Density-matrix bounds for malonaldehyde enol (C₃H₄O₂) as the C2–C3 bond stretches, (8e, 8o)

The model geometry is planar Cs, with these bond lengths in Å: C1–O1 1.31; C1–C2 1.36; C2–C3 1.43; C3–O2 1.23; O1–H1 1.00; C1–H2 1.09; C2–H3 1.07; C3–H4 1.10. Angles: O1–C1–C2 124°, C3–C2–C1 120°, O2–C3–C2 124°, H2–C1–C2 122°, H3–C2–C1 121°, H1–O1–C1 107°, H4–C3–C2 116°. Dihedrals: O1–C1–C2–C3 0°, O2–C3–C2–C1 0°, H1–O1–C1–C2 0°. From there C2–C3 is set to r = 1.2, 1.43, 1.7, 2.1, 2.4, 2.9 and 3.6 Å, the pieces moving rigidly. At each point H is the Coulomb Hamiltonian of 8 electrons in the 8 natural orbitals of a ¹A′ CASSCF/6-31G solution, with 15 inner orbitals (14 a′, 1 a″) kept full. This finite model is defined by its integrals in double precision, and its lower bounds say nothing about the continuum.

Orbitals at 1.43 Å (Cs labels; main atomic weights):
1 (a′): σ(C2–C3); C3 2p 30%, C2 2p 25%, C2 2s 24%
2 (a′): σ(C2–H3); C2 2p 50%, H3 1s 34%
3 (a″): π(C–C, C–O); C2 2p 40%, C3 2p 29%, C1 2p 15%
4 (a″): π(C1–C2, C3–O2); O2 2p 52%, C2 2p 19%
5 (a″): π*(C3–O2); C3 2p 37%, C1 2p 27%, O2 2p 26%
6 (a″): π*(C–C); C2 2p 38%, C1 2p 28%, C3 2p 22%
7 (a′): σ*(C2–C3, C2–H3); H3 1s 35%, C2 2s 31%, C2 2p 14%
8 (a′): σ*(C2–C3, C2–H3); C2 2p 43%, H3 1s 20%, C3 2p 16%

E(r) is H's lowest singlet eigenvalue, in millihartree (mEh) from −265.502 hartree. The correlation energy will mean its depth below the restricted Hartree–Fock solution of H that is reached from Φ, the closed-shell determinant of these orbitals with most weight in that state. How do the lower bounds hold up along this path, and do MP2 or coupled cluster fall below them?

Energy bounds are rounded outwards (lower ones down, upper ones up), and MP2, CCSD and CCSD(T) energies towards E. The bounds' gaps, and the percentages that follow, come from the printed numbers.

⟨H⟩ is linear in the one- and two-electron density matrices (the moments), so its minimum under conditions that every state obeys is a lower bound, here certified in interval arithmetic. The minimizing moments are called the optimum. With annihilators a, occupations n = a†a and their total N, ⟨B†B⟩ ≥ 0 for any linear combination B of monomials aa (D), a†a† (Q) or a†a (G). For aaa (T1) or a†aa (T2), the three-electron terms cancel in ⟨B†B + BB†⟩ ≥ 0. The moments are spin-invariant, and obey the sum rules ⟨X(N − 8)⟩ = ⟨XS_z⟩ = 0 for X = 1 or a†a.

Full CI gives the trial state Ψ (¹A′), which is numerically exact, so the gaps below are the lower bounds' own slack.
r | natural occupations | weight of Φ | correlation energy | E ≤
1.2 Å | 1.99 1.98 1.96 1.91 0.09 0.04 0.02 0.01 | 0.92 | 87.7 | −20.888
1.43 Å | 1.98 1.98 1.94 1.90 0.10 0.06 0.02 0.02 | 0.91 | 101 | −102.689
1.7 Å | 1.98 1.96 1.93 1.90 0.10 0.07 0.04 0.02 | 0.89 | 115 | −85.600
2.1 Å | 1.98 1.91 1.90 1.90 0.10 0.10 0.09 0.02 | 0.86 | 135 | −22.646
2.4 Å | 1.98 1.90 1.90 1.81 0.19 0.10 0.10 0.02 | 0.81 | 153 | 16.331
2.9 Å | 1.98 1.90 1.89 1.56 0.44 0.11 0.10 0.02 | 0.69 | 192 | 53.595
3.6 Å | 1.98 1.90 1.89 1.23 0.77 0.11 0.10 0.02 | 0.54 | 253 | 69.220

Lower bounds, with each gap as a share of the correlation energy:
r | DQ | DQG | DQG+T1 | DQG+T1+T2
1.2 Å | −290 (307%) | −34.28 (15%) | −24.20 (3.8%) | −21.099 (0.24%)
1.43 Å | −539 (432%) | −117.00 (14%) | −106.27 (3.5%) | −102.982 (0.29%)
1.7 Å | −760 (586%) | −99.26 (12%) | −89.15 (3.1%) | −85.977 (0.33%)
2.1 Å | −983 (711%) | −35.28 (9.4%) | −26.01 (2.5%) | −23.119 (0.35%)
2.4 Å | −1075 (713%) | 4.19 (7.9%) | 13.08 (2.1%) | 15.858 (0.31%)
2.9 Å | −1206 (656%) | 42.25 (5.9%) | 51.03 (1.3%) | 53.275 (0.17%)
3.6 Å | −1440 (597%) | 59.42 (3.9%) | 67.643 (0.62%) | 69.057 (0.064%)
mean seconds | 0.1 | 0.2 | 0.4 | 3.8

Next is the DQG optimum, uncertified. An eigenvalue is the least value of a condition's mean square over B with coefficients of norm 1 (– if above −10⁻⁵).
r | DQG gap | largest difference from Ψ's occupations | T1 eigenvalue | T2 eigenvalue | gap closed by T1
1.2 Å | 13.392 | 0.0082 | −0.0077 | −0.013 | 75%
1.43 Å | 14.311 | 0.010 | −0.0096 | −0.017 | 75%
1.7 Å | 13.66 | 0.010 | −0.011 | −0.020 | 74%
2.1 Å | 12.634 | 0.012 | −0.014 | −0.022 | 73%
2.4 Å | 12.141 | 0.016 | −0.017 | −0.023 | 73%
2.9 Å | 11.345 | 0.027 | −0.020 | −0.030 | 77%
3.6 Å | 9.80 | 0.026 | −0.024 | −0.036 | 84%

At 1.43 Å, where the DQG gap is largest in mEh, Ψ has the leading weights |22220000⟩ 0.908, |22202000⟩ 0.028, |22111100⟩ 0.021 (digits are occupations of that point's natural orbitals, in order). The DQG optimum violates T1, for example on orbitals 3 [π(C–C, C–O)], 4 [π(C1–C2, C3–O2)] and 5 [π*(C3–O2)]. Take B₁ = a₅↑a₄↓a₃↑ and B₂ = a₅↓a₄↑a₃↑ (braces are anticommutators).
rounded mean of | Ψ | DQG
{B₁†, B₁} = n₃↑n₄↓n₅↑ + (1−n₃↑)(1−n₄↓)(1−n₅↑) = 1 − n₃↑ − n₄↓ − n₅↑ + n₃↑n₄↓ + n₃↑n₅↑ + n₄↓n₅↑ | 0.0093 | 0.0016
{B₂†, B₂} = n₃↑n₄↑n₅↓ + (1−n₃↑)(1−n₄↑)(1−n₅↓) | 0.0019 | 0.0012
{B₁†, B₂} = [n₃↑ + (1−n₃↑)]a†₄↓a†₅↑a₅↓a₄↑ = a†₄↓a†₅↑a₅↓a₄↑ | 0.0028 | 0.0050
In the last column the cross term's size exceeds the Cauchy–Schwarz limit √(0.0016×0.0012) = 0.0014. For B = B₁ − B₂, ⟨B†B + BB†⟩ = 0.0016 + 0.0012 − 2×0.0050 = −0.0072, against 0.0056 in Ψ. Alone, this 2×2 block gives E ≥ −116.80, closing 1.4% of the gap.

That optimum also violates T2, for example on orbitals 3 [π(C–C, C–O)], 4 [π(C1–C2, C3–O2)] and 5 [π*(C3–O2)]. Take B₁ = a†₄↓a₄↑a₃↑ and B₂ = a†₅↓a₅↑a₃↑.
rounded mean of | Ψ | DQG
{B₁†, B₁} = n₃↑n₄↑(1−n₄↓) + (1−n₃↑)(1−n₄↑)n₄↓ = n₄↓ + n₃↑n₄↑ − n₃↑n₄↓ − n₄↑n₄↓ | 0.0022 | 0.0022
{B₂†, B₂} = n₃↑n₅↑(1−n₅↓) + (1−n₃↑)(1−n₅↑)n₅↓ | 0.0080 | 0.0013
{B₁†, B₂} = [n₃↑ + (1−n₃↑)]a†₄↑a†₅↓a₅↑a₄↓ = a†₄↑a†₅↓a₅↑a₄↓ | 0.0028 | 0.0050
In the last column the cross term's size exceeds the Cauchy–Schwarz limit √(0.0022×0.0013) = 0.0017. For B = B₁ − B₂, ⟨B†B + BB†⟩ = 0.0022 + 0.0013 − 2×0.0050 = −0.0065, against 0.0046 in Ψ. Alone, this 2×2 block gives E ≥ −116.80, closing 1.4% of the gap.

At 3.6 Å, Ψ has the leading weights |22220000⟩ 0.541, |22202000⟩ 0.334, |20220020⟩ 0.027. The DQG optimum violates T1, for example on orbitals 4 [σ(C2–C3)] and 5 [σ*(C2–C3)]. For B = a₅↓a₅↑a₄↑, {B†, B} = n₄↑n₅↑n₅↓ + (1−n₄↑)(1−n₅↑)(1−n₅↓) = 1 − n₄↑ − n₅↑ − n₅↓ + n₄↑n₅↑ + n₄↑n₅↓ + n₅↑n₅↓ has the rounded mean 0.000 in Ψ, but −0.010 in that optimum. Alone, this inequality, the better of two tried, gives E ≥ 59.56, closing 1.4% of the gap.

MP2, CCSD (iterated from the CISD amplitudes) and CCSD(T) are floating-point values for the same H, on the restricted Hartree–Fock solution that Φ relaxes to. A value below a lower bound is marked with the first rung that shows it. Unmarked values lie above E.
r | HOMO–LUMO gap (hartree) | MP2 | CCSD | CCSD(T)
1.2 Å | 0.53 | 6.2 | −19.97 | −20.696
1.43 Å | 0.53 | −69.0 | −101.64 | −102.40
1.7 Å | 0.54 | −45.0 | −84.68 | −85.28
2.1 Å | 0.56 | 28.0 | −21.89 | −22.37
2.4 Å | 0.47 | 76.6 | 17.00 | 16.447
2.9 Å | 0.34 | 134.0 | 53.85 | 52.94 < DQG+T1+T2
3.6 Å | 0.22 | 165.7 | 68.47 < DQG+T1+T2 | 66.9 < DQG+T1
CCSD(T) is below this H's exact energy at 2.9 Å and 3.6 Å, at 3.6 Å by at least 69.057 − 66.9 = 2.157 mEh (0.85% of the correlation energy). CCSD is below this H's exact energy at 3.6 Å, by at least 69.057 − 68.47 = 0.587 mEh (0.23% of the correlation energy).

One point's lower bound and another's upper bound enclose E(3.6 Å) − E(1.43 Å), which the trial energies put at 171.909.
conditions | at least | at most | width over that
DQG | 59.42 − (−102.689) = 162.109 | 69.220 − (−117.00) = 186.22 | 14%
DQG+T1 | 67.643 − (−102.689) = 170.332 | 69.220 − (−106.27) = 175.49 | 3.0%
DQG+T1+T2 | 69.057 − (−102.689) = 171.746 | 69.220 − (−102.982) = 172.202 | 0.27%
DQG proves that 1.43 Å is the lowest of these points in this orbital space, whereas DQ cannot rule out 1.2 Å, 1.7 Å, 2.1 Å, 2.4 Å, 2.9 Å or 3.6 Å.